Raising a lower bound with T1 and T2 operators, a few at a time: 6 electrons in 5 orbitals of chlorine peroxide with its O2–O3 bond stretched to 2.55 Å

Chlorine peroxide (Cl₂O₂, SMILES ClOOCl, with its heavy atoms numbered from the left), with its O2–O3 bond stretched from 1.32 to 2.55 Å. Bond lengths in Å: Cl1–O2 1.74. We keep 6 electrons in 5 delocalized RHF/6-31G orbitals, named by their main parts, and freeze the other 44. Filled in the mean field: 1 = s(O2) + σ(Cl1–O2), 2 = s(O2) − σ(Cl1–O2), 3 = σ(O2–O3). Empty: 4 = σ*(O2–O3), 5 = σ*(Cl1–O2).

Let a_p and b_p remove an up and a down electron from orbital p, and E_pq = a_p†a_q + b_p†b_q. Then H = Σ h_pq E_pq + ½ Σ (pq|rs) (E_pq E_rs − δ_qr E_ps) is defined by these rounded integrals, with h_pq = h_qp and (pq|rs) = (qp|rs) = (rs|pq). Any others are set to zero. That can drop small repulsion integrals, apart from their mean field, which we add to h. With that and the rounding, this H is only a model of the active space. Energies are in millihartree.
h11 = −4037, h22 = −3039, h33 = −2541, h44 = −2385, h55 = −2534, h12 = −127, h13 = 25, h14 = −104, h15 = 328, h23 = 67, h24 = −6, h25 = −588, h34 = −734, h35 = −68, h45 = −31
(11|11) = 763, (11|22) = 593, (11|33) = 466, (11|44) = 450, (11|55) = 574, (22|22) = 563, (22|33) = 377, (22|44) = 369, (22|55) = 523, (33|33) = 483, (33|44) = 462, (33|55) = 352, (44|44) = 454, (44|55) = 353, (55|55) = 544
(12|12) = 113, (13|13) = 71, (14|14) = 65, (15|15) = 90, (23|23) = 19, (24|24) = 17, (25|25) = 163, (34|34) = 234, (35|35) = 13, (45|45) = 16
(11|12) = 32, (11|13) = −13, (11|14) = 26, (11|15) = −117, (11|23) = −26, (11|25) = 172, (11|34) = 240, (11|35) = 21, (22|12) = 30, (22|13) = −13, (22|14) = 11, (22|15) = −25, (22|23) = −22, (22|24) = 6, (22|25) = 88, (22|34) = 167, (22|35) = 12, (33|12) = 43, (33|13) = 7, (33|14) = 16, (33|15) = −46, (33|24) = −13, (33|25) = 100, (33|45) = 20, (44|12) = 34, (44|13) = 13, (44|14) = 23, (44|15) = −43, (44|24) = −9, (44|25) = 85, (44|45) = 16, (55|12) = −25, (55|13) = −12, (55|14) = 10, (55|15) = −66, (55|23) = −16, (55|24) = 10, (55|25) = 50, (55|34) = 158, (55|35) = 15, (55|45) = −8
(12|13) = −8, (12|15) = 45, (12|23) = −7, (12|24) = −6, (12|25) = 82, (12|34) = 26, (12|45) = 13, (13|14) = 65, (13|15) = 8, (13|23) = 19, (13|24) = 16, (13|34) = −17, (13|35) = −12, (13|45) = −11, (14|23) = 15, (14|24) = 15, (14|25) = 16, (14|34) = 8, (14|35) = −10, (14|45) = −10, (15|24) = 7, (15|25) = −38, (15|34) = −42, (15|35) = −6, (23|24) = 13, (23|25) = −9, (23|34) = −26, (23|45) = 7, (24|25) = −11, (24|34) = 6, (24|35) = 7, (25|34) = 70, (25|45) = 15, (34|35) = 20, (34|45) = −10, (35|45) = 10

E₀ is the lowest energy of this finite-basis H for N↑ = 3 up and N↓ = 3 down electrons. Write u_p = a_p†a_p and d_p = b_p†b_p for the occupations. ⟨H⟩ is linear in the moments, the expectation values of normal-ordered products, which make up the reduced density matrices (RDMs). As H is real, we can take the state to be real, so that a product and its adjoint have the same moment. We also average every state over exchanging up and down, so that ⟨d1⟩ = ⟨u1⟩ and so on. Minimizing ⟨H⟩ over all values of the moments that meet a chosen set of necessary conditions is a semidefinite program, and gives a lower bound (the variational 2-RDM method, or bootstrap).

The N-representability conditions that we impose are:
- Sum rules: ⟨(N↑ − 3)X⟩ = ⟨(N↓ − 3)X⟩ = 0, where X is 1, a_p†a_q or b_p†b_q.
- The square O†O has ⟨O†O⟩ ≥ 0 for every real combination O of the operators in a chosen basis, so that their moment matrix ⟨A†B⟩ is positive semidefinite. It has a block for each way of changing N↑ and N↓, up to exchanging them: a†a (with b†b and 1), a†b, aa, ba, a†a†, a†b†, a and a†. Complete blocks give the P (pair), Q (hole pair) and G (particle–hole) conditions.

For a cubic operator O, the three-body terms cancel in the anticommutator {O†, O} = O†O + OO†, which we take as its square. So ⟨{O†, O}⟩ ≥ 0 is one more condition on the same moments (Erdahl). Cubic operators in the basis get blocks of their own, with entries ⟨{A†, B}⟩. The blocks are a†aa (with b†ba) and b†aa, which if complete give the T2 condition, and aaa and baa, which give T1. As in the T2′ condition, block a†aa can also take linear operators L′ and L″, through ⟨(O + L′)†(O + L′) + (O + L″)(O + L″)†⟩ ≥ 0. We still write this as ⟨{O†, O}⟩, counting L′ and L″ among O's terms and marking them, as in a1′ and a1″.

This H is small enough to diagonalize, so we do that first. To make a trial state, we take the main kets of the exact lowest state, and optimize and round their amplitudes. This trial state, which we don't normalize, gives an upper bound. In its kets, pq creates the singlet pair a_p†b_q† + a_q†b_p†, and pp creates a_p†b_p†.
ψ = 500|11 22 33⟩ − 322|11 22 44⟩ − 88|11 33 55⟩ + 59|11 44 55⟩ + 26|11 24 33⟩ − 23|11 22 45⟩ + 19|11 23 45⟩ − 17|22 33 55⟩ − 14|12 33 55⟩ + 11|12 44 55⟩ + 11|22 44 55⟩ − 10|13 22 45⟩ + 8|11 33 45⟩ − 7|11 23 44⟩ + 6|11 22 35⟩ − 6|11 25 44⟩ + 6|14 22 33⟩ − 5|11 24 55⟩ − 5|22 33 44⟩ − 4|11 35 44⟩ + 4|13 22 44⟩ − 3|15 22 33⟩ − 2|11 22 34⟩ − 2|11 22 55⟩ + 2|12 33 45⟩ − 2|14 33 55⟩ + 2|15 22 44⟩ + |12 33 44⟩ − |13 22 55⟩ − |13 24 55⟩ − |14 25 33⟩ − |15 22 34⟩ − |15 23 44⟩ − |24 33 55⟩
Its energy is U ≈ −12282.028, and its correlation energy, counted from its first ket, is 195. The orbitals hold 1.99, 1.93, 1.41, 0.59 and 0.08 electrons. By the gap we mean U minus the lower bound, and by a gain or loss a rise or fall of the lower bound. We also use E₀ to judge our progress and decide when to stop.

We start with every linear and quadratic operator in the basis. The bound is then −12286.03.

At each step we look for single operators or small groups that would rule out the current minimizer, and shortlist them, mainly by cheap estimates that use ψ. We try each candidate by solving again, and keep the one that raises the bound most per operator. Those that we show or work through are picked afterwards: the winner, and a sample that favours large gains and violations. Choices are made before rounding, and ties or very near ties are broken arbitrarily. Gains, losses and computed bounds follow from the rounded gaps, so a very small gain or loss shows as zero. Moments, matrix entries, weights and other diagnostics are each rounded from unrounded values, so they can disagree in the last digits, or show as zero when small. Numbers are computed in floating point unless they are called proved. Proved bounds are rounded outwards, and the windows between them come from the printed numbers, as do percentages. By the minimizer we mean the optimal moments, taken near their analytic centre if they aren't unique.

Step 1. The gap is 4.00. We try 25 candidates, and show 6.
Gains from some candidates: b2†a4a2, b2†a5a3 and b3†a4a3 → 0.32; b4†a4a2, b4†a5a3 and b5†a5a2 → 0.14; b4†a4a3, b5†a4a2 and b5†a5a3 → 0.10; b5†a5a4 → 0.00; b3a3a2, b4a4a2 and b5a4a3 → 0.16; b2a4a2, b3a5a2 and b2a5a3 → 0.25.
A larger group can help where its members can't. So when progress is slow, we may also add many of a block's operators at once, and repeatedly drop those that the certificate needs least. Of the groups along the way that are small enough for one step (never over 14) and keep over 15% of the gain that the pruning starts with, we take the one that gains most per operator. Blocks that are hardly violated or lack fewer than four operators are left out. A dash means that the operators added gain too little to be worth pruning, or that pruning left no such group. In block a†aa the pruning starts from only 64 of the missing operators.
block | lowest eigenvalue if complete | missing operators | gain from all | group left by pruning | its gain | per operator
a†aa | −0.028 | 185 | 3.82 | u3a4, b2†b5a5, d3a2, b3†b2a3, b3†b4a5, d4a2, b4†b5a3, a2′, a2″ | 0.50 | 0.056
b†aa | −0.014 | 50 | 2.94 | b1†a3a1, b2†a3a2, b2†a4a2, b2†a5a3, b2†a5a4, b3†a4a3, b4†a4a3, b4†a5a3, b5†a3a2, b5†a5a3, b5†a5a4 | 1.44 | 0.13
baa | −0.013 | 50 | 2.54 | b2a3a2, b5a3a2, b4a4a2, b5a4a2, b4a5a2, b5a5a3 | 0.45 | 0.075
We keep b1†a3a1, b2†a3a2, b2†a4a2, b2†a5a3, b2†a5a4, b3†a4a3, b4†a4a3, b4†a5a3, b5†a3a2, b5†a5a3 and b5†a5a4.

The dual solution is a certificate: it writes ⟨H⟩ as the bound plus nonnegative terms, such as weighted squares. A term's slack is its value in ψ, so the slacks add up to the gap and show where the bound, or ψ, falls short. In a tight certificate, an operator's square can therefore have a large weight only if the operator nearly annihilates ψ. A certificate's split into squares isn't unique, so squares that we quote in different places can come from different splits.

Step 2. The gap is 2.562. We try 31 candidates, and show 6.
Slack in each block or other part of the certificate, leaving out any that rounds to zero: a†a 1.26, a†b 0.29, ba 0.05, a†a† 0.01, a†b† 0.65, b†aa 0.30.
Terms with most slack, taking at most one from each block: the square of a2†a5 + b2†b5 + 0.86 a3†a4 + 0.86 b3†b4 + … with weight 111 has 0.45; the square of b2†a4a2 − 0.71 b3†a4a3 − 0.71 b5†a5a3 − 0.68 b2†a3a2 + … with weight 68 has 0.22; the square of a1†b3† + a3†b1† + 0.73 a1†b1† + 0.58 a1†b4† + … with weight 104 has 0.19.
Gains from some candidates: b1†a5a4 → 0.058; b4†a5a4 → 0.037; b5†a3a1 → 0.026; b5†a4a2 → 0.084; b5†a4a2 and b5†a4a3 → 0.156; b3a4a2 and b3a4a3 → 0.001.
We again add many operators at once and prune them. In block a†aa the pruning starts from only 64 of the missing operators.
block | lowest eigenvalue if complete | missing operators | gain from all | group left by pruning | its gain | per operator
a†aa | −0.012 | 185 | 2.386 | – | – | –
b†aa | −0.0065 | 39 | 1.501 | b3†a4a2, b3†a5a3, b4†a5a4, b5†a4a2 | 0.308 | 0.077
baa | −0.0062 | 50 | 1.221 | b2a2a1, b3a2a1, b3a3a1, b5a5a1, b1a3a2, b2a3a2, b4a4a2, b5a4a2, b4a5a2, b5a5a2, b4a5a3, b5a5a3, b3a5a4, b5a5a4 | 0.302 | 0.022
We keep b5†a4a2, which takes two electrons from s(O2) − σ(Cl1–O2) and σ*(O2–O3) and puts one into σ*(Cl1–O2).

If a square averages to −v at the minimizer, forcing it up to zero should raise the bound by about kv²/2, where k is its stiffness. A new operator often gains more than that, since it allows other squares too. One extra solve gives the stiffness of every square: 1/k = gᵀ(∇²Φ)⁻¹g, where g is the gradient of that average with respect to the independent moments, and Φ = −μ Σ log det is the interior-point solver's barrier, summed over the blocks and scalar inequalities, at the central path's point with μ = gap/200.

Step 3. The gap is 2.478. We try 30 candidates, and show 8.
The minimizer has ⟨u3⟩ = 0.710 (0.704 in ψ). For A = b3a4a3, B = b3a4a2 and C = b4a4a2,
⟨{A†, A}⟩ = 1 − 2⟨u3⟩ − ⟨u4⟩ + ⟨u3u4⟩ + ⟨u3d3⟩ + ⟨u3d4⟩ = 0.0031
⟨{A†, B}⟩ = −⟨a2†a3⟩ + ⟨u4a2†a3⟩ + ⟨d3a2†a3⟩ = 0.0041, ⟨{B†, B}⟩ = 1 − ⟨u2⟩ − ⟨u3⟩ − ⟨u4⟩ + ⟨u2u4⟩ + ⟨u2d3⟩ + ⟨u3d4⟩ = 0.0054
⟨{A†, C}⟩ = ⟨a2†b4†b3a3⟩ = 0.021, ⟨{B†, C}⟩ = −⟨a3†a4⟩ + ⟨d2a3†a4⟩ + ⟨d4a3†a4⟩ = 0.001, ⟨{C†, C}⟩ = 1 − ⟨u2⟩ − 2⟨u4⟩ + ⟨u2u4⟩ + ⟨u2d4⟩ + ⟨u4d4⟩ = 0.30
So O = A − 0.6B − 0.07C has ⟨{O†, O}⟩ = −0.0013, against 0.00081 in ψ.
Adding b3a4a2, b4a4a2 and b3a4a3 would give the enlarged matrix the lowest eigenvalue −0.00083, whose eigenvector's square has stiffness 6600, which suggests a gain of 0.002. They gain 0.004, though none of them helps alone.
Other candidates:
add | lowest eigenvector of the enlarged matrix | eigenvalue −v | eigenvector's square in ψ | k | kv²/2 | gain
b1†a4a2 | 0.8 b2†a4a2 − 0.4 b3†a4a3 − 0.4 b2†a3a2 − 0.1 b1†a4a2 + … | −0.00034 | 0.00067 | 470000 | 0.027 | 0.046
b1†a5a4 | 0.8 b5†a5a3 − 0.5 b4†a4a3 + 0.2 b1†a3a1 + 0.03 b1†a5a4 + … | −0.00065 | 0.00092 | 270000 | 0.057 | 0.076
b4†a4a2 | 0.6 b4†a4a2 + 0.5 b2†a4a2 − 0.4 b4†a4a3 + 0.3 b2†a3a2 + … | −0.0017 | 0.0010 | 4900 | 0.007 | 0.020
b4†a5a4 | 0.7 b4†a5a4 + 0.7 b5†a5a3 + 0.2 b3†a4a3 − 0.2 b5†a5a4 + … | −0.0032 | 0.00031 | 7400 | 0.038 | 0.061
b5†a4a1 | 0.8 b5†a5a3 − 0.5 b4†a4a3 + 0.2 b1†a3a1 − 0.05 b5†a4a1 + … | −0.00073 | 0.00089 | 270000 | 0.072 | 0.090
b5†a5a2 | 0.7 b5†a5a4 − 0.6 b5†a5a2 + 0.2 b5†a5a3 + 0.09 b5†a4a2 + … | −0.0016 | 0.00056 | 14000 | 0.018 | 0.028
b5†a4a3 | 0.8 b5†a4a3 + 0.4 b4†a4a3 − 0.4 b5†a5a3 + 0.2 b3†a4a3 + … | −0.0023 | 0.00066 | 23000 | 0.061 | 0.072
We keep b5†a4a1, which takes two electrons from s(O2) + σ(Cl1–O2) and σ*(O2–O3) and puts one into σ*(Cl1–O2). The new certificate has b5†a4a1 in the square of b1†a3a1 + 0.96 b5†a5a3 − 0.91 b4†a4a3 − 0.08 b5†a4a1 + …, with weight 55, and its cross terms with b5†a4a1 supply −8.0 of the coefficient −44 of ⟨a1†b4†b5a3⟩ in ⟨H⟩.

Step 4. The gap is 2.388. We try 30 candidates, and show 8.
The minimizer has ⟨u1d3⟩ = 0.708 (0.702 in ψ). For A = b2†a3a2, B = b1†a3a1, C = b3†a4a2 and D = b2†a5a3,
⟨{A†, A}⟩ = ⟨u2⟩ + ⟨u2u3⟩ − ⟨u2d2⟩ − ⟨u2d3⟩ = 0.00221
⟨{A†, B}⟩ = −⟨a1†b2†b1a2⟩ = −0.00090, ⟨{B†, B}⟩ = ⟨u1⟩ + ⟨u1u3⟩ − ⟨u1d1⟩ − ⟨u1d3⟩ = 0.00097
⟨{A†, C}⟩ = −⟨a2†b4†b3a3⟩ = −0.0208, ⟨{B†, C}⟩ = 0, ⟨{C†, C}⟩ = ⟨u3⟩ + ⟨u2u4⟩ − ⟨u2d3⟩ − ⟨u3d4⟩ = 0.305
⟨{A†, D}⟩ = ⟨d2a2†a5⟩ − ⟨u3a2†a5⟩ = 0.0084, ⟨{B†, D}⟩ = ⟨a1†b2†b1a5⟩ = 0.0002, ⟨{C†, D}⟩ = 0, ⟨{D†, D}⟩ = ⟨u2⟩ − ⟨u2d3⟩ − ⟨u2d5⟩ + ⟨u3u5⟩ = 0.30
So O = A + 0.8B + 0.07C − 0.03D has ⟨{O†, O}⟩ = −0.00027, against 0.00028 in ψ.
Adding b3†a4a2 would give eigenvalue −0.00082 and stiffness 32000, so we expect 0.011. It gains 0.029.
Other candidates:
add | eigenvector | −v | in ψ | k | kv²/2 | gain
b1†a3a2 | 0.7 b3†a4a3 − 0.7 b2†a4a2 + 0.2 b4†a4a3 + 0.2 b1†a3a2 + … | −0.00012 | 0.0010 | 490000 | 0.004 | 0.015
b4†a4a2 | 0.6 b4†a4a2 + 0.5 b2†a4a2 − 0.4 b4†a4a3 + 0.3 b2†a3a2 + … | −0.0015 | 0.0010 | 5300 | 0.006 | 0.019
b4†a5a4 | 0.7 b4†a5a4 + 0.6 b5†a5a3 − 0.3 b5†a5a4 + 0.3 b3†a4a3 + … | −0.0036 | 0.00022 | 6700 | 0.043 | 0.069
b5†a2a1 | 0.6 b3†a4a3 − 0.5 b2†a4a2 − 0.3 b5†a5a3 − 0.009 b5†a2a1 + … | −0.000077 | 0.00071 | 1400000 | 0.004 | 0.014
b5†a4a3 | 0.8 b5†a4a3 + 0.4 b4†a4a3 − 0.4 b5†a5a3 + 0.2 b3†a4a3 + … | −0.0025 | 0.00044 | 25000 | 0.078 | 0.097
b4a3a2, b3a5a2, b4a4a3 | 0.7 b4a4a3 + 0.7 b4a3a2 + 0.2 b3a5a2 | −0.00068 | 0.0015 | 7600 | 0.002 | 0.004
b3a4a2, b4a4a3, b3a5a4 | 0.8 b4a4a3 − 0.5 b3a5a4 − 0.3 b3a4a2 | −0.00067 | 0.00024 | 7700 | 0.002 | 0.003
We keep b5†a4a3, which takes two electrons from σ(O2–O3) and σ*(O2–O3) and puts one into σ*(Cl1–O2). To see why b5†a4a3 and b5†a3a2 go together, note that b5†a4a3|11 24 33⟩ = −b5†a3a2|11 22 33⟩. These kets have amplitudes 26 and 500 in ψ, so they cancel in b5†a4a3 + 0.052 b5†a3a2. Its square averages to 0.00039 in ψ, against 0.0023 for b5†a4a3 alone. The new certificate has b5†a4a3 in the square of b5†a4a3 + 0.38 b4†a4a3 − 0.38 b1†a3a1 + 0.14 b2†a4a2 + …, with weight 56, and its cross terms with b5†a4a3 supply −16 of the coefficient −36 of ⟨a2†b3†b2a5⟩ in ⟨H⟩.

Step 5. The gap is 2.291. We try 30 candidates, and show 6.
The minimizer has ⟨u4u5⟩ = 0.006 (0.011 in ψ). For A = b5†a5a4, B = b5†a5a2 and C = b5†a4a2,
⟨{A†, A}⟩ = ⟨u5⟩ + ⟨u4u5⟩ − ⟨u4d5⟩ − ⟨u5d5⟩ = 0.0006
⟨{A†, B}⟩ = ⟨u5a2†a4⟩ − ⟨d5a2†a4⟩ = 0.0014, ⟨{B†, B}⟩ = ⟨u5⟩ + ⟨u2u5⟩ − ⟨u2d5⟩ − ⟨u5d5⟩ = 0.0038
⟨{A†, C}⟩ = −⟨u4a2†a5⟩ + ⟨d5a2†a5⟩ = −0.0098, ⟨{B†, C}⟩ = ⟨u2a4†a5⟩ − ⟨d5a4†a5⟩ = 0.021, ⟨{C†, C}⟩ = ⟨u5⟩ + ⟨u2u4⟩ − ⟨u2d5⟩ − ⟨u4d5⟩ = 0.30
So O = A − 0.6B + 0.1C has ⟨{O†, O}⟩ = −0.0012, against 0.0010 in ψ.
Adding b5†a5a2 would give eigenvalue −0.0012 and stiffness 14000, so we expect 0.010. It gains 0.018.
Other candidates:
add | eigenvector | −v | in ψ | k | kv²/2 | gain
b1†a5a4 | 0.8 b5†a5a3 − 0.4 b4†a4a3 − 0.2 b5†a4a3 + 0.03 b1†a5a4 + … | −0.00048 | 0.00045 | 620000 | 0.071 | 0.082
b2†a4a3 | 0.6 b1†a3a1 − 0.5 b2†a4a3 + 0.4 b2†a3a2 − 0.4 b4†a4a3 + … | −0.00033 | 0.00016 | 80000 | 0.004 | 0.014
b3†a5a4 | 0.7 b5†a4a3 − 0.6 b5†a5a4 − 0.3 b3†a4a3 + 0.1 b3†a5a4 + … | −0.00029 | 0.00057 | 120000 | 0.005 | 0.013
b4†a5a4 | 0.7 b4†a5a4 + 0.5 b5†a5a3 + 0.3 b3†a4a3 − 0.3 b5†a5a4 + … | −0.0027 | 0.00026 | 6100 | 0.022 | 0.040
b4a3a2, b4a4a3, b3a5a4 | 0.7 b4a4a3 − 0.6 b3a5a4 + 0.3 b4a3a2 | −0.00073 | 0.00049 | 6600 | 0.002 | 0.003
We keep b1†a5a4, which takes two electrons from σ*(O2–O3) and σ*(Cl1–O2) and puts one into s(O2) + σ(Cl1–O2).

Step 6. The gap is 2.209. We try 35 candidates, and show 4.
Gains from some candidates: b1†a4a2 → 0.036; b3†a5a3 → 0.053; b4†a5a4 → 0.045; b2a4a3, b4a4a3 and b3a5a4 → 0.009.
We again add many operators at once and prune them. In block a†aa the pruning starts from only 64 of the missing operators.
block | lowest eigenvalue if complete | missing operators | gain from all | group left by pruning | its gain | per operator
a†aa | −0.0081 | 185 | 2.033 | – | – | –
b†aa | −0.0043 | 35 | 1.148 | b3†a5a3, b4†a5a4 | 0.173 | 0.087
baa | −0.0039 | 50 | 0.957 | b2a2a1, b3a3a1, b4a4a1, b5a5a1, b4a4a2, b5a5a2, b3a4a3, b4a4a3, b3a5a3, b4a5a3, b5a5a3, b3a5a4, b5a5a4 | 0.265 | 0.020
We keep b3†a5a3 and b4†a5a4.

Step 7. The gap is 2.036. We try 30 candidates, and show 8.
The minimizer has ⟨u4⟩ = 0.291 (0.297 in ψ) and ⟨u4u5⟩ = 0.006 (0.011 in ψ). For A = b4†a5a4, B = b3†a5a3, C = b3†a4a2 and D = b2†a5a4,
⟨{A†, A}⟩ = ⟨u4⟩ + ⟨u4u5⟩ − ⟨u4d4⟩ − ⟨u4d5⟩ = 0.00305
⟨{A†, B}⟩ = −⟨a3†b4†b3a4⟩ = 0.00158, ⟨{B†, B}⟩ = ⟨u3⟩ + ⟨u3u5⟩ − ⟨u3d3⟩ − ⟨u3d5⟩ = 0.00432
⟨{A†, C}⟩ = ⟨a2†b4†b3a5⟩ = 0.0039, ⟨{B†, C}⟩ = ⟨a2†a4†a5a3⟩ = −0.0266, ⟨{C†, C}⟩ = ⟨u3⟩ + ⟨u2u4⟩ − ⟨u2d3⟩ − ⟨u3d4⟩ = 0.307
⟨{A†, D}⟩ = ⟨a2†a4⟩ − ⟨d4a2†a4⟩ − ⟨d5a2†a4⟩ = 0.0327, ⟨{B†, D}⟩ = −⟨a2†b3†b4a3⟩ = −0.0017, ⟨{C†, D}⟩ = ⟨a2†b2†b5a3⟩ = 0.006, ⟨{D†, D}⟩ = ⟨u2⟩ − ⟨u2d4⟩ − ⟨u2d5⟩ + ⟨u4u5⟩ = 0.68
So O = A − 0.9B − 0.1C − 0.05D has ⟨{O†, O}⟩ = −0.00046, against 0.0013 in ψ.
Adding b3†a4a2 would give eigenvalue −0.00070 and stiffness 120000, so we expect 0.029. It gains 0.051.
Other candidates:
add | eigenvector | −v | in ψ | k | kv²/2 | gain
b1†a4a2 | 0.8 b2†a4a2 − 0.4 b3†a4a3 − 0.2 b5†a4a3 − 0.1 b1†a4a2 + … | −0.00034 | 0.00059 | 260000 | 0.015 | 0.033
b3†a4a1 | 0.6 b4†a5a4 − 0.5 b3†a5a3 + 0.3 b2†a3a2 + 0.04 b3†a4a1 + … | −0.00031 | 0.00032 | 990000 | 0.048 | 0.066
b3†a3a2 | 0.7 b3†a3a2 − 0.5 b4†a4a3 + 0.4 b2†a3a2 − 0.3 b3†a4a3 + … | −0.0017 | 0.00040 | 3900 | 0.006 | 0.018
b4†a3a1 | 0.6 b4†a5a4 − 0.5 b3†a5a3 + 0.3 b2†a3a2 + 0.022 b4†a3a1 + … | −0.00029 | 0.00031 | 1200000 | 0.050 | 0.063
b4†a4a2 | 0.6 b4†a4a2 − 0.5 b4†a4a3 + 0.4 b2†a3a2 + 0.3 b1†a3a1 + … | −0.0013 | 0.00056 | 3900 | 0.003 | 0.014
b5†a5a1 | 0.8 b5†a5a4 + 0.2 b3†a4a3 − 0.2 b5†a4a3 − 0.2 b5†a5a1 + … | −0.00014 | 0.00028 | 230000 | 0.002 | 0.007
b3a4a2, b4a4a3 | 0.9 b4a4a3 − 0.4 b3a4a2 | −0.00014 | 0.00034 | 20000 | <0.001 | 0.001
We keep b3†a4a1, which takes two electrons from s(O2) + σ(Cl1–O2) and σ*(O2–O3) and puts one into σ(O2–O3).

Step 8. The gap is 1.970. We try 30 candidates, and show 8.
(a) The minimizer has ⟨u4d4⟩ = 0.283 (0.291 in ψ) and ⟨u3⟩ = 0.710 (0.704 in ψ). For A = b4a4a3, B = b3a4a2 and C = b4a3a2,
⟨{A†, A}⟩ = 1 − ⟨u3⟩ − 2⟨u4⟩ + ⟨u3u4⟩ + ⟨u3d4⟩ + ⟨u4d4⟩ = 0.00041
⟨{A†, B}⟩ = ⟨a2†b3†b4a3⟩ = 0.00150, ⟨{B†, B}⟩ = 1 − ⟨u2⟩ − ⟨u3⟩ − ⟨u4⟩ + ⟨u2u4⟩ + ⟨u2d3⟩ + ⟨u3d4⟩ = 0.0043
⟨{A†, C}⟩ = ⟨a2†a4⟩ − ⟨u3a2†a4⟩ − ⟨d4a2†a4⟩ = 0, ⟨{B†, C}⟩ = ⟨a3†b4†b3a4⟩ = −0.0017, ⟨{C†, C}⟩ = 1 − ⟨u2⟩ − ⟨u3⟩ − ⟨u4⟩ + ⟨u2u3⟩ + ⟨u2d4⟩ + ⟨u3d4⟩ = 0.0034
So O = A − 0.4B − 0.2C has ⟨{O†, O}⟩ = −0.00024, against 0.00046 in ψ.
Adding b4a3a2, b3a4a2 and b4a4a3 would give eigenvalue −0.00020 and stiffness 40000, so we expect 0.001. They gain 0.001.
(b) The minimizer has ⟨u4⟩ = 0.292 (0.297 in ψ) and ⟨u4u5⟩ = 0.006 (0.011 in ψ). For A = b4†a5a4, B = b3†a5a3, C = b3†a4a2 and D = b2†a5a4,
⟨{A†, A}⟩ = ⟨u4⟩ + ⟨u4u5⟩ − ⟨u4d4⟩ − ⟨u4d5⟩ = 0.00342
⟨{A†, B}⟩ = −⟨a3†b4†b3a4⟩ = 0.00170, ⟨{B†, B}⟩ = ⟨u3⟩ + ⟨u3u5⟩ − ⟨u3d3⟩ − ⟨u3d5⟩ = 0.00438
⟨{A†, C}⟩ = ⟨a2†b4†b3a5⟩ = 0.0039, ⟨{B†, C}⟩ = ⟨a2†a4†a5a3⟩ = −0.0267, ⟨{C†, C}⟩ = ⟨u3⟩ + ⟨u2u4⟩ − ⟨u2d3⟩ − ⟨u3d4⟩ = 0.307
⟨{A†, D}⟩ = ⟨a2†a4⟩ − ⟨d4a2†a4⟩ − ⟨d5a2†a4⟩ = 0.0330, ⟨{B†, D}⟩ = −⟨a2†b3†b4a3⟩ = −0.0015, ⟨{C†, D}⟩ = ⟨a2†b2†b5a3⟩ = 0.006, ⟨{D†, D}⟩ = ⟨u2⟩ − ⟨u2d4⟩ − ⟨u2d5⟩ + ⟨u4u5⟩ = 0.678
So O = A − 0.9B − 0.1C − 0.05D has ⟨{O†, O}⟩ = −0.00029, against 0.0013 in ψ.
Adding b3†a4a2 would give eigenvalue −0.00075 and stiffness 140000, so we expect 0.039. It gains 0.066.
Gains from other candidates: b1†a4a1 → 0.052; b1†a5a1 → 0.017; b1†a4a2 → 0.033; b3†a3a2 → 0.019; b4†a3a1 → 0.005; b5†a5a2 → 0.018.
We keep b3†a4a2, which takes two electrons from s(O2) − σ(Cl1–O2) and σ*(O2–O3) and puts one into σ(O2–O3). Note that b3†a5a3|11 23 45⟩ = b3†a4a2|11 22 44⟩. These kets have amplitudes 19 and −322 in ψ, so they cancel in b3†a5a3 + 0.059 b3†a4a2. Its square averages to 0.0011 in ψ, against 0.0026 for b3†a5a3 alone. The new certificate has b3†a4a2 in the square of b3†a5a3 − 0.99 b4†a5a4 − 0.78 b5†a5a4 + 0.12 b3†a4a2 + …, with weight 53.

Step 9. The gap is 1.904. We try 36 candidates, and show 9.
Terms with most slack: the square of a2†a5 + b2†b5 + 0.88 a1†a2 + 0.88 b1†b2 + … with weight 148 has 0.33; the square of a1†b1† − 0.48 a3†b3† + 0.36 a1†b3† + 0.36 a3†b1† + … with weight 174 has 0.22.
(a) The minimizer has ⟨u1u4⟩ = 0.291 (0.296 in ψ). For A = b1†a4a1, B = b3†a4a3, C = b2†a4a2 and D = b4†a4a3,
⟨{A†, A}⟩ = ⟨u1⟩ + ⟨u1u4⟩ − ⟨u1d1⟩ − ⟨u1d4⟩ = 0.000853
⟨{A†, B}⟩ = −⟨a1†b3†b1a3⟩ = −0.000672, ⟨{B†, B}⟩ = ⟨u3⟩ + ⟨u3u4⟩ − ⟨u3d3⟩ − ⟨u3d4⟩ = 0.00311
⟨{A†, C}⟩ = −⟨a1†b2†b1a2⟩ = −0.000968, ⟨{B†, C}⟩ = −⟨a2†b3†b2a3⟩ = −0.00197, ⟨{C†, C}⟩ = ⟨u2⟩ + ⟨u2u4⟩ − ⟨u2d2⟩ − ⟨u2d4⟩ = 0.00415
⟨{A†, D}⟩ = −⟨a1†b3†b1a4⟩ = −0.00013, ⟨{B†, D}⟩ = ⟨a3†a4⟩ − ⟨d3a3†a4⟩ − ⟨d4a3†a4⟩ = −0.00135, ⟨{C†, D}⟩ = −⟨a2†b3†b2a4⟩ = −0.00033, ⟨{D†, D}⟩ = ⟨u4⟩ + ⟨u3u4⟩ − ⟨u3d4⟩ − ⟨u4d4⟩ = 0.0073
So O = A + 0.6B + 0.5C + 0.1D has ⟨{O†, O}⟩ = −0.000094, against 0.00034 in ψ.
Adding b1†a4a1 would give eigenvalue −0.00042 and stiffness 370000, so we expect 0.033. It gains 0.057.
(b) The minimizer has ⟨u4d4⟩ = 0.284 (0.291 in ψ) and ⟨u3⟩ = 0.709 (0.704 in ψ). For A = b4a4a3, B = b3a4a2 and C = b4a3a2,
⟨{A†, A}⟩ = 1 − ⟨u3⟩ − 2⟨u4⟩ + ⟨u3u4⟩ + ⟨u3d4⟩ + ⟨u4d4⟩ = 0.00036
⟨{A†, B}⟩ = ⟨a2†b3†b4a3⟩ = 0.00179, ⟨{B†, B}⟩ = 1 − ⟨u2⟩ − ⟨u3⟩ − ⟨u4⟩ + ⟨u2u4⟩ + ⟨u2d3⟩ + ⟨u3d4⟩ = 0.0043
⟨{A†, C}⟩ = ⟨a2†a4⟩ − ⟨u3a2†a4⟩ − ⟨d4a2†a4⟩ = 0.0002, ⟨{B†, C}⟩ = ⟨a3†b4†b3a4⟩ = −0.0015, ⟨{C†, C}⟩ = 1 − ⟨u2⟩ − ⟨u3⟩ − ⟨u4⟩ + ⟨u2u3⟩ + ⟨u2d4⟩ + ⟨u3d4⟩ = 0.004
So O = A − 0.4B − 0.2C has ⟨{O†, O}⟩ = −0.00054, against 0.00046 in ψ.
Adding b4a3a2, b3a4a2 and b4a4a3 would give eigenvalue −0.00047 and stiffness 42000, so we expect 0.005. They gain 0.007, though none of them helps alone.
Gains from other candidates: b1†a3a2 → 0.027; b1†a5a2 → 0.014; b3†a3a1 → 0.011; b3†a5a2 → 0.012; b4†a5a2 → 0.056; b5†a2a1 → 0.012; b5†a5a2 → 0.030.
We keep b1†a4a1, which takes two electrons from s(O2) + σ(Cl1–O2) and σ*(O2–O3) and puts one into s(O2) + σ(Cl1–O2).

Step 10. The gap is 1.847. We try 29 candidates, and show 10.
Slack by part: a†a 0.73, a†b 0.14, ba 0.10, a†a† 0.04, a†b† 0.62, b†aa 0.22.
add | eigenvector | −v | in ψ | k | kv²/2 | gain
b1†a3a2 | 0.7 b3†a4a3 + 0.4 b4†a4a3 − 0.4 b2†a4a2 + 0.2 b1†a3a2 + … | −0.00014 | 0.00054 | 870000 | 0.009 | 0.020
b1†a4a3 | 0.6 b2†a4a2 − 0.5 b3†a4a3 + 0.4 b1†a4a1 + 0.4 b1†a4a3 + … | −0.00025 | 0.00045 | 170000 | 0.005 | 0.012
b1†a5a3 | 0.7 b3†a4a3 − 0.5 b2†a4a2 − 0.4 b1†a4a1 + 0.04 b1†a5a3 + … | −0.00034 | 0.00032 | 380000 | 0.022 | 0.053
b2†a5a1 | 0.5 b3†a4a3 − 0.5 b2†a4a2 + 0.4 b4†a4a3 − 0.05 b2†a5a1 + … | −0.000061 | 0.00027 | 3300000 | 0.006 | 0.015
b2†a5a2 | 0.7 b4†a5a4 − 0.6 b3†a5a3 + 0.2 b4†a4a3 − 0.2 b2†a5a2 + … | −0.000072 | 0.00024 | 750000 | 0.002 | 0.007
b3†a3a1 | 0.5 b3†a4a3 + 0.5 b4†a5a4 − 0.4 b3†a5a3 + 0.1 b3†a3a1 + … | −0.000065 | 0.00029 | 740000 | 0.002 | 0.008
b4†a5a2 | 0.6 b4†a5a2 + 0.5 b3†a5a3 − 0.4 b4†a5a4 − 0.2 b5†a5a3 + … | −0.0017 | 0.00074 | 20000 | 0.029 | 0.065
b5†a3a1 | 0.7 b3†a4a3 − 0.6 b2†a4a2 − 0.4 b1†a4a1 − 0.03 b5†a3a1 + … | −0.00024 | 0.00040 | 290000 | 0.008 | 0.034
b5†a5a2 | 0.7 b5†a5a4 − 0.6 b5†a5a2 − 0.1 b4†a5a4 − 0.1 b5†a5a3 + … | −0.0020 | 0.00041 | 14000 | 0.028 | 0.036
b3a4a2, b4a4a3 | 0.9 b4a4a3 − 0.4 b3a4a2 | −0.00054 | 0.00040 | 20000 | 0.003 | 0.005
We keep b4†a5a2, which takes two electrons from s(O2) − σ(Cl1–O2) and σ*(Cl1–O2) and puts one into σ*(O2–O3). Since b4†a5a2 takes an electron from the nearly empty σ*(Cl1–O2), and its adjoint puts an electron into the nearly full s(O2) − σ(Cl1–O2), both nearly annihilate ψ, and its square averages to only 0.0016 there. The new certificate has b4†a5a2 in the square of b3†a5a3 − 0.97 b4†a5a4 + 0.32 b2†a4a2 + 0.14 b4†a5a2 + …, with weight 141, and its cross terms with b4†a5a2 supply −40 of the coefficient −104 of ⟨a2†b3†b4a3⟩ in ⟨H⟩.

Step 11. The gap is 1.782. We try 29 candidates, and show 8.
add | eigenvector | −v | in ψ | k | kv²/2 | gain
b1†a3a2 | 0.6 b3†a4a3 − 0.4 b2†a4a2 + 0.4 b4†a4a3 + 0.2 b1†a3a2 + … | −0.00018 | 0.00074 | 500000 | 0.008 | 0.023
b1†a5a3 | 0.6 b3†a4a3 − 0.5 b2†a4a2 − 0.4 b1†a4a1 + 0.04 b1†a5a3 + … | −0.00032 | 0.00029 | 650000 | 0.033 | 0.058
b2†a5a2 | 0.6 b4†a5a4 + 0.4 b5†a5a4 − 0.4 b3†a5a3 − 0.2 b2†a5a2 + … | −0.000059 | 0.00027 | 370000 | 0.001 | 0.004
b3†a3a1 | 0.5 b3†a5a3 + 0.4 b2†a4a2 − 0.4 b4†a5a4 − 0.1 b3†a3a1 + … | −0.000046 | 0.00031 | 840000 | 0.001 | 0.006
b3†a5a1 | 0.4 b3†a5a3 + 0.4 b1†a3a1 + 0.4 b5†a5a4 − 0.1 b3†a5a1 + … | −0.000078 | 0.00058 | 230000 | 0.001 | 0.003
b4†a3a1 | 0.5 b3†a5a3 − 0.5 b4†a5a4 − 0.4 b2†a4a2 + 0.1 b4†a3a1 + … | −0.000094 | 0.00039 | 780000 | 0.003 | 0.010
b4†a4a2 | 0.6 b4†a4a2 − 0.5 b4†a4a3 + 0.4 b2†a4a2 + 0.2 b1†a4a1 + … | −0.0015 | 0.00049 | 7400 | 0.008 | 0.032
b5†a5a2 | 0.7 b5†a5a4 − 0.6 b5†a5a2 − 0.2 b4†a5a4 − 0.09 b5†a5a3 + … | −0.0016 | 0.00038 | 13000 | 0.017 | 0.029
We keep b1†a5a3, which takes two electrons from σ(O2–O3) and σ*(Cl1–O2) and puts one into s(O2) + σ(Cl1–O2).

Step 12. The gap is 1.724. We try 29 candidates, and show 9.
add | eigenvector | −v | in ψ | k | kv²/2 | gain
b2†a4a3 | 0.7 b2†a4a3 − 0.5 b2†a3a2 − 0.4 b1†a3a1 + 0.2 b2†a4a2 + … | −0.00093 | 0.00022 | 39000 | 0.017 | 0.025
b4†a4a1 | 0.6 b5†a5a4 + 0.4 b4†a4a3 + 0.3 b4†a5a2 + 0.09 b4†a4a1 + … | −0.000050 | 0.00031 | 350000 | <0.001 | 0.003
b4†a5a1 | 0.7 b4†a5a2 + 0.4 b1†a3a1 + 0.3 b2†a3a2 − 0.1 b4†a5a1 + … | −0.00025 | 0.00039 | 61000 | 0.002 | 0.003
b4†a3a2 | 0.5 b3†a5a3 + 0.4 b3†a4a3 + 0.4 b4†a4a3 − 0.08 b4†a3a2 + … | −0.00018 | 0.00024 | 390000 | 0.006 | 0.023
b4†a4a2 | 0.6 b4†a4a2 − 0.5 b4†a4a3 + 0.5 b2†a4a2 + 0.2 b1†a4a1 + … | −0.0015 | 0.00050 | 7900 | 0.009 | 0.040
b5†a2a1 | 0.5 b1†a4a1 + 0.4 b5†a5a4 + 0.4 b2†a4a2 + 0.007 b5†a2a1 + … | −0.000045 | 0.00024 | 1400000 | 0.001 | 0.010
b5†a3a1 | 0.7 b3†a4a3 − 0.6 b1†a4a1 − 0.4 b2†a4a2 − 0.03 b5†a3a1 + … | −0.00040 | 0.00017 | 460000 | 0.037 | 0.070
b5†a5a1 | 0.8 b5†a5a4 + 0.3 b3†a4a3 + 0.3 b1†a4a1 − 0.2 b5†a5a1 + … | −0.00016 | 0.00028 | 210000 | 0.003 | 0.010
b5†a5a2 | 0.7 b5†a5a4 − 0.6 b5†a5a2 − 0.2 b4†a5a4 − 0.1 b5†a5a3 + … | −0.0015 | 0.00038 | 13000 | 0.015 | 0.026
We keep b5†a3a1, which takes two electrons from s(O2) + σ(Cl1–O2) and σ(O2–O3) and puts one into σ*(Cl1–O2).

Step 13. The gap is 1.654. We try 31 candidates, and show 7.
Gains from some candidates: b1†a4a2 → 0.008; b1†a5a2 → 0.010; b2†a4a3 → 0.032; b3†a5a1 → 0.006; b3†a5a4 → 0.034; b4†a4a2 → 0.047; b5†a5a2 → 0.027.
We again add many operators at once and prune them. In block a†aa the pruning starts from only 64 of the missing operators.
block | lowest eigenvalue if complete | missing operators | gain from all | group left by pruning | its gain | per operator
a†aa | −0.0077 | 185 | 1.478 | – | – | –
b†aa | −0.0028 | 27 | 0.593 | b1†a5a1, b1†a3a2, b1†a4a2, b2†a3a1, b2†a4a1, b2†a5a1, b2†a5a2, b4†a3a2, b4†a4a2, b5†a2a1 | 0.320 | 0.032
baa | −0.0025 | 50 | 0.536 | – | – | –
We keep b4†a4a2, which takes two electrons from s(O2) − σ(Cl1–O2) and σ*(O2–O3) and puts one into σ*(O2–O3).

Step 14. The gap is 1.607. We try 34 candidates, and show 10.
add | eigenvector | −v | in ψ | k | kv²/2 | gain
b1†a3a2, b2†a3a1 | 0.6 b1†a3a2 − 0.5 b2†a3a2 + 0.4 b3†a4a3 + 0.3 b1†a3a1 + … | −0.00087 | 0.0016 | 53000 | 0.020 | 0.066
b1†a3a2, b2†a3a1, b3†a3a2 | 0.6 b2†a3a2 − 0.5 b1†a3a2 + 0.4 b3†a3a2 − 0.3 b3†a4a3 + … | −0.0010 | 0.0013 | 32000 | 0.016 | 0.083
b1†a3a2, b2†a3a1, b3†a5a2 | 0.6 b1†a3a2 − 0.5 b2†a3a2 + 0.4 b3†a4a3 + 0.3 b1†a3a1 + … | −0.0010 | 0.0017 | 52000 | 0.026 | 0.074
b1†a4a2 | 0.6 b1†a4a1 − 0.5 b3†a4a3 − 0.5 b4†a4a3 + 0.07 b1†a4a2 + … | −0.000043 | 0.00023 | 1100000 | 0.001 | 0.003
b2†a2a1 | 0.7 b1†a4a1 + 0.5 b2†a4a2 + 0.3 b5†a4a3 + 0.1 b2†a2a1 + … | −0.000065 | 0.00018 | 480000 | 0.001 | 0.004
b2†a4a1 | 0.4 b1†a4a1 + 0.4 b2†a4a2 − 0.4 b3†a4a3 − 0.2 b2†a4a1 + … | −0.000064 | 0.00056 | 340000 | 0.001 | 0.005
b3†a3a2 | 0.6 b3†a3a2 + 0.4 b2†a3a2 − 0.4 b5†a5a3 − 0.3 b4†a4a2 + … | −0.00053 | 0.00032 | 34000 | 0.005 | 0.017
b3†a3a2, b4†a3a2 | 0.6 b3†a3a2 − 0.3 b4†a4a2 + 0.3 b2†a3a2 − 0.3 b5†a5a3 + … | −0.00084 | 0.00050 | 28000 | 0.010 | 0.047
b3†a5a4 | 0.6 b5†a5a4 + 0.5 b3†a4a3 − 0.4 b4†a5a4 − 0.2 b3†a5a4 + … | −0.0010 | 0.00063 | 30000 | 0.015 | 0.031
b2a2a1, b5a5a1, b5a5a2 | 0.9 b5a5a1 − 0.4 b5a5a2 + 0.1 b2a2a1 | −0.00018 | 0.00064 | 200000 | 0.003 | 0.002
We keep b1†a3a2 and b2†a3a1.

Step 15. The gap is 1.541. We try 29 candidates, and show 8.
add | eigenvector | −v | in ψ | k | kv²/2 | gain
b1†a5a1 | 0.6 b1†a3a1 − 0.4 b2†a3a2 + 0.3 b1†a3a2 − 0.3 b1†a5a1 + … | −0.000059 | 0.00019 | 1000000 | 0.002 | 0.006
b1†a5a2 | 0.8 b1†a3a1 − 0.4 b5†a5a4 − 0.3 b2†a4a2 + 0.2 b1†a5a2 + … | −0.00015 | 0.00015 | 380000 | 0.004 | 0.009
b1†a4a3 | 0.6 b1†a3a1 − 0.4 b1†a4a3 − 0.4 b2†a4a2 − 0.2 b5†a4a3 + … | −0.00042 | 0.00026 | 140000 | 0.012 | 0.030
b3†a3a2 | 0.5 b3†a3a2 + 0.5 b2†a3a2 − 0.4 b5†a5a3 − 0.3 b4†a4a2 + … | −0.00056 | 0.00033 | 36000 | 0.006 | 0.017
b3†a5a2 | 0.5 b2†a3a2 + 0.5 b5†a5a3 + 0.4 b3†a5a2 − 0.4 b1†a3a2 + … | −0.00022 | 0.00070 | 94000 | 0.002 | 0.008
b3†a5a4 | 0.6 b5†a5a4 + 0.5 b3†a4a3 − 0.4 b4†a5a4 − 0.2 b3†a5a4 + … | −0.0010 | 0.00074 | 28000 | 0.014 | 0.030
b4†a4a1 | 0.5 b2†a4a2 + 0.4 b1†a4a1 − 0.4 b2†a3a2 + 0.08 b4†a4a1 + … | −0.000040 | 0.00017 | 1400000 | 0.001 | 0.005
b2a2a1, b5a5a1, b5a5a2 | 0.9 b5a5a1 − 0.4 b5a5a2 + 0.1 b2a2a1 | −0.00017 | 0.00064 | 230000 | 0.003 | 0.004
We keep b1†a4a3, which takes two electrons from σ(O2–O3) and σ*(O2–O3) and puts one into s(O2) + σ(Cl1–O2).

In tables, O combines the new operators, and perhaps some already in the basis, so that its square has a negative average at the minimizer.

Steps 16 to 18, showing only what we keep:
step | gap | add | O | ⟨{O†, O}⟩ | in ψ | gain
16 | 1.511 | b3†a3a2, b4†a3a2, b5†a5a2 | b3†a3a2 − b4†a4a2 − 0.8 b5†a5a2 + 0.3 b3†a4a2 − 0.2 b4†a3a2 | −0.00087 | 0.0015 | 0.089
17 | 1.422 | b1†a2a1 | b1†a2a1 − 0.8 b3†a3a2 + 0.5 b4†a4a2 + 0.4 b5†a5a2 − 0.2 b2†a4a2 − 0.01 b5†a3a2 | −0.00015 | 0.00041 | 0.036
18 | 1.386 | b4†a2a1 | b1†a2a1 − 0.5 b3†a3a2 + 0.34 b4†a4a2 + 0.3 b5†a5a2 − 0.2 b2†a4a2 + 0.02 b4†a2a1 | −0.000045 | 0.00026 | 0.035

At step 7 we also tried adding many operators at once and pruning them, but got no better small group. With 32 operators added, the bound is −12283.379 and the gap is 1.351. We stop here to keep the program small.

To judge what completing one block would gain, we can add up kv²/2 over the negative eigenvectors that it would have at the last minimizer:
block | lowest eigenvalue | Σ kv²/2 | gain
a†aa | −0.0056 | 1.5 | 1.175
b†aa | −0.00080 | 0.16 | 0.290
aaa | 0 | 0 | 0.000
baa | −0.0010 | 0.23 | 0.396
Completing every cubic block would leave a gap of 0.171.

The sum-of-squares certificate for the conditions that we chose, rounded to rational numbers and verified in exact arithmetic, proves E₀ ≥ −12283.379. These are some of its main squares:
weight | operator | slack
203 | a3†b3† + 0.63 a4†b4† − 0.14 a3†b4† − 0.14 a4†b3† + … | 0.11
184 | b1†b2 + 0.71 a1†a2 + 0.62 u3 − 1.37 + … | 0.16
137 | a2†a5 + 0.75 b2†b5 − 0.74 a1†a5 + 0.77 + … | 0.19
238 | b1†a3a1 − 0.47 b2†a4a2 − 0.37 b1†a4a1 + 0.29 b1†a3a2 + … | 0.03
175 | b1†a4a1 + 0.74 b2†a4a2 − 0.58 b2†a3a2 − 0.42 b4†a4a3 + … | 0.03
120 | b3†a4a3 + 0.69 b4†a4a3 − 0.41 b2†a3a2 + 0.37 b4†a5a4 + … | 0.09
Since a2†a5 puts an electron into the nearly full s(O2) − σ(Cl1–O2), it nearly annihilates ψ, and its square averages to only 0.033 there.

With the trial state, we have proved −12283.379 ≤ E₀ ≤ −12282.027, a window of 1.352, or 0.69% of ψ's correlation energy. Our earlier diagonalization gave E₀ ≈ −12282.100, so the lower bound is off by 1.279 and the upper by 0.073.